Particular solutions in a notched pentagon

The vertices are A(0, 0), B(5, 1), C(3, 3), D(7, 4) and E(3, 5), anticlockwise. Enclose the lowest eigenvalues of the continuum −∇² with hard walls.

Bounds are rounded outwards (lower ones down, upper ones up), and the relative error ε is rounded up.

In polar coordinates about a corner, with θ = 0 on the next side and continuous across the polygon, write [ν] = J_ν(1.65r) sin νθ. If ν is a multiple of 180°/angle, this vanishes on both adjacent sides. The sum u of the terms below solves −∇²u = 1.65²u exactly, and is fitted to be small on the walls. Every fit starts from an accurate finite-element estimate of the level.

corner | angle | terms | r, θ at (2.5, 2) | value there
A | 47.73° | 0.63[3.772] | 3.202, 27.3° | 0.2467
B | 56.31° | −0.46[3.197] | 2.693, 23.2° | −0.1887
C | 300.96° | 0.57[0.598] − 0.8[1.196] + 0.87[1.794] − 0.23[2.392] − 0.56[2.990] + 0.49[3.588] − 0.15[4.187] − 0.45[4.785] + 0.14[5.383] | 1.118, 229.4° | 0.9840
D | 28.07° | 0.07[6.412] | 4.924, 38.0° | −0.0216
E | 106.93° | −0.08[1.683] − 0.02[3.367] − 0.06[5.050] | 3.041, 21.5° | −0.0176

side | u at its midpoint, corner by corner | proved bound on its size along the side
AB | 0.095 − 0.007 − 0.004 = 0.084 | 0.089
BC | −0.009 − 0.011 + 0.027 = 0.007 | 0.044
CD | −0.0999 + 0.1134 − 0.0108 = 0.0027 | 0.020
DE | 0.0427 + 0.0655 − 0.1132 = −0.0050 | 0.014
EA | −0.043 + 0.089 − 0.002 = 0.044 | 0.068

On the disc of radius 1.05 about (2.5, 2), the angular mean of u is 1.003 J₀(1.65r), whose square integrates to 1.003²π×1.05²(J₀² + J₁²), with J₀ = 0.379 and J₁ = 0.579 at the rim. So ‖u‖ ≥ 1.29. Then ε = (wall maximum)√area/‖u‖ ≤ 0.089√13/1.29 ≤ 0.25, and Moler–Payne puts a level between 1.65²/(1 ± ε), in [2.17, 3.63]. It is λ₁, since finite elements prove λ₂ ≥ 5.10. Longer sums, with the wavenumber refitted, give:

terms | relative error ε | lower | upper | time
16 | 0.17 | 2.35 | 3.33 | 0.3 s
24 | 0.018 | 2.75 | 2.86 | 0.4 s
32 | 0.0057 | 2.790 | 2.823 | 0.5 s
40 | 0.0014 | 2.8022 | 2.8102 | 0.6 s
48 | 0.00046 | 2.8048 | 2.8075 | 0.7 s

With one corner left out and all 32 terms placed at the others, ε is useless without C (ν = 0.598), 0.0057 without D (ν = 6.412), 0.0032 without A (ν = 3.772), 0.0025 without B (ν = 3.197) and 0.0017 without E (ν = 1.683).

Higher levels are enclosed in the same way, and numbered by finite-element bounds on their neighbours.

level | the one before ≤ | the next ≥ | ε, 48 terms | enclosure
2 | 2.81 | 5.95 | 0.00096 | 5.1679 to 5.1779
3 | 5.18 | 6.69 | 0.00078 | 6.0274 to 6.0370
4 | 6.04 | 8.93 | 0.0018 | 6.821 to 6.847